Bounds on ground-state correlations in the t–J model on a chain with four-rings, hexagons and five sites per cell at n = 2/5

Spin-½ electrons move on an infinite one-dimensional lattice with sites A, B, C, D and E in each cell, and the operators c are projected so that no site is doubly occupied. Each cell's bonds, with the far end's cell offset in brackets, are of three types:
  α: A–B, A–D, B–C, C–D
  β: B–E, D–E
  γ: A–C(1), C–A(1)
Coordination numbers are 4 for A and C, 3 for B and D, and 2 for E.

  H = Σ_bonds [−t T_ij + J(S_i·S_j − (1/4) n_i n_j)],

with T_ij = Σ_σ (c†_iσ c_jσ + h.c.), n_i = n_i↑ + n_i↓ and S_i the spin at i. Here t = 1 and J = 0.4. There are n = 2/5 electrons per site, or 2 per cell, and e is the ground-state energy per site. What can be proved about ⟨S(A0)·S(C1)⟩ and ⟨T(B0,E0)⟩ and about other local means, in any ground state averaged over the translations and point symmetries of H? Sites are named by position, so B1 is site B of cell 1.

Bounds and proved ranges are rounded outwards (lower ends down, upper ends up), and a tiny safety margin can shift even round values. Percentages and ratios come from the printed numbers.

Averaging also over spin rotations changes none of the means bounded here. The state's expectation values (moments) have the given density, and obey four more kinds of constraint. Minimizing and maximizing a mean over all symmetric moments that do so is a semidefinite program, whose dual certifies the range.

Positivity: ⟨O†O⟩ ≥ 0 for every O on one bond, and for all linear combinations of the following. Operators are taken from windows: those of radius 0 to 6, counted in bonds, around the site E0 hold 1, 3, 5, 9, 17, 27 and 37 sites. The largest supplies c_i. That of radius 3 supplies S_i; n_i; c†_i c_j; c_i c_j; ñ_i c_j; S_i c_j; S_i S_j. Here a pair i, j is a bond; ñ_i = n_i − 2/3. Adjoints and all spin components are included. Positivity is also imposed for all O on the sites A0 B0 D0 E0 C1. These involve 668 moments and give e ≥ −0.8861.

Energy: a ground state lies below every trial state. Uncorrelated sites, filled at random, have energy −0.0256. A Fermi sea with one fixed spin direction on each site (a net spin of 0.20 per site) gives e ≤ −0.6822. Matrix-product states of bond dimension 16, 40 and 100 give e ≤ −0.8392, −0.8471 and −0.8478. So the moments' energy is held below −0.8478.

Stationarity: ⟨[H, O]⟩ = 0 for every number-conserving O. A search among O of low degree gave 14 independent equations with no new moments, raising the bound to −0.8852. Examples follow. We write S_ij = ½ c†_i σ c_j + h.c. (σ being the Pauli matrices).
O = Σ_σ c†_iσ c_jσ − h.c., with i = B0, j = A0, gives after merging equivalent terms
  −2⟨n(A0)⟩ + 2⟨n(B0)⟩ − ⟨T(A0,C0)⟩ − ⟨T(A0,E0)⟩ + ⟨T(B0,D0)⟩ + 2⟨T(B0,C1)⟩ − 0.1⟨n(A0) T(B0,C0)⟩ + 0.5⟨n(B0) T(A0,C0)⟩ + 0.4⟨S(A0)·S(B0,C0)⟩ − 2⟨S(B0)·S(A0,C0)⟩ − 0.5⟨n(A0) T(B0,D0)⟩ + 0.1⟨n(B0) T(A0,D0)⟩ + 2⟨S(A0)·S(B0,D0)⟩ − 0.4⟨S(B0)·S(A0,D0)⟩ + 0.5⟨n(B0) T(A0,E0)⟩ − 0.1⟨n(E0) T(A0,B0)⟩ − 2⟨S(B0)·S(A0,E0)⟩ + 0.4⟨S(E0)·S(A0,B0)⟩ − ⟨n(A0) T(B0,C1)⟩ + 0.2⟨n(C1) T(A0,B0)⟩ + 4⟨S(A0)·S(B0,C1)⟩ − 0.8⟨S(C1)·S(A0,B0)⟩ = 0.
Without stationarity, the moments found at the lowest and highest ⟨S(A0)·S(C1)⟩ make it −0.29 and −0.50.
O = Σ_σ c†_iσ c_jσ − h.c., with i = E0, j = B0, gives after merging equivalent terms
  −2⟨n(B0)⟩ + 2⟨n(E0)⟩ + 2⟨T(A0,E0)⟩ − ⟨T(B0,D0)⟩ + 0.2⟨n(A0) T(B0,E0)⟩ − ⟨n(B0) T(A0,E0)⟩ − 0.8⟨S(A0)·S(B0,E0)⟩ + 4⟨S(B0)·S(A0,E0)⟩ − 0.1⟨n(B0) T(D0,E0)⟩ + 0.5⟨n(E0) T(B0,D0)⟩ + 0.4⟨S(B0)·S(D0,E0)⟩ − 2⟨S(E0)·S(B0,D0)⟩ = 0.
From the best trial state's unrounded means these terms are about −0.87, 0.70, 0.92, −0.52, 0.04, −0.13, 0.09, −0.45, −0.02, 0.08, −0.07 and 0.23, which cancel to two decimals. Without stationarity, the moments found at the lowest and highest ⟨S(A0)·S(C1)⟩ make it 0.03 and 0.04.

Stability: the state is a ground state of H − μN for some chemical potential μ, so ⟨O†[H − μN, O]⟩ ≥ 0. This is imposed for linear combinations of one-site operators from the window of radius 3. Since μ is unknown, they have to conserve N. For Hermitian O it is the sum rule ⟨[O, [H, O]]⟩ ≥ 0:
  O = n(A0) gives 2⟨T(A0,B0)⟩ + 2⟨T(A0,C1)⟩ ≥ 0;
  O = Sᶻ(A0) gives 0.5⟨T(A0,B0)⟩ − (8/15)⟨S(A0)·S(B0)⟩ + 0.5⟨T(A0,C1)⟩ − (8/15)⟨S(A0)·S(C1)⟩ ≥ 0.

The table has the proved ranges as constraints are added, and then as some are weakened again.
constraints | ⟨S(A0)·S(C1)⟩ | ⟨T(B0,E0)⟩ | seconds
single bonds and energy | −0.573 to 0.162 | −0.613 to 1.000 | <0.1
positivity and energy | −0.146 to 0.062 | 0.397 to 0.696 | 5
+ stationarity | −0.135 to 0.052 | 0.452 to 0.671 | 5
+ stability | −0.135 to 0.052 | 0.452 to 0.671 | 5
all four, with the mean-field ceiling −0.6822 | −0.277 to 0.103 | 0.022 to 0.699 | 5
no energy ceiling | −0.371 to 0.167 | −0.001 to 0.704 | 4
no energy ceiling and no stability | −0.371 to 0.181 | −0.705 to 0.705 | 5
For ⟨S(A0)·S(C1)⟩, stationarity narrows the range by 10%. With no ceiling it is 2.9 times as wide. For ⟨T(B0,E0)⟩, stationarity narrows the range by 27%. With no ceiling it is 3.2 times as wide, and there stability cuts 50% of the range.

With all constraints, the proved ranges are these, beside uncertified values.
mean | bonds apart | proved range | best trial state | mean field
⟨n(A0)⟩ | 0 | 0.345 to 0.525 | 0.389 | 0.498
⟨n(B0)⟩ | 0 | 0.330 to 0.470 | 0.436 | 0.253
⟨n(E0)⟩ | 0 | 0.247 to 0.464 | 0.350 | 0.497
⟨T(B0,E0)⟩ | 1 | 0.452 to 0.671 | 0.597 | 0.520
⟨T(A0,C1)⟩ | 1 | 0.170 to 0.607 | 0.260 | 0.526
⟨T(A0,B0)⟩ | 1 | 0.378 to 0.621 | 0.575 | 0.330
⟨T(A0,A2)⟩ | 2 | −0.238 to 0.437 | 0.027 | 0.003
⟨S(A0)·S(C1)⟩ | 1 | −0.135 to 0.052 | −0.00001 | 0.045
⟨S(A0)·S(B0)⟩ | 1 | −0.092 to −0.007 | −0.058 | 0.025
⟨S(B0)·S(E0)⟩ | 1 | −0.079 to −0.004 | −0.058 | 0.015
⟨S(A0)·S(C0)⟩ | 2 | −0.227 to 0.181 | −0.089 | 0.062
⟨n(A0) n(B0)⟩ | 1 | 0.077 to 0.164 | 0.102 | 0.099
⟨n(B0) n(E0)⟩ | 1 | 0.023 to 0.122 | 0.083 | 0.058
⟨n(A0) n(C1)⟩ | 1 | 0.041 to 0.250 | 0.134 | 0.179
⟨n(B0) n(A1)⟩ | 2 | 0.103 to 0.253 | 0.168 | 0.126
⟨n(B0) n(D0)⟩ | 2 | 0.051 to 0.223 | 0.177 | 0.003

The sign of the spin correlation is antiferromagnetic for ⟨S(A0)·S(B0)⟩ and ⟨S(B0)·S(E0)⟩, and left open for ⟨S(A0)·S(C1)⟩ and ⟨S(A0)·S(C0)⟩. The ranges exclude the mean-field value of ⟨n(B0)⟩, ⟨n(E0)⟩, ⟨T(A0,B0)⟩, ⟨S(A0)·S(B0)⟩, ⟨S(B0)·S(E0)⟩ and ⟨n(B0) n(D0)⟩. The energy itself is known to 4.5% of the 0.8222 gained over the uncorrelated sites: −0.8852 ≤ e ≤ −0.8478.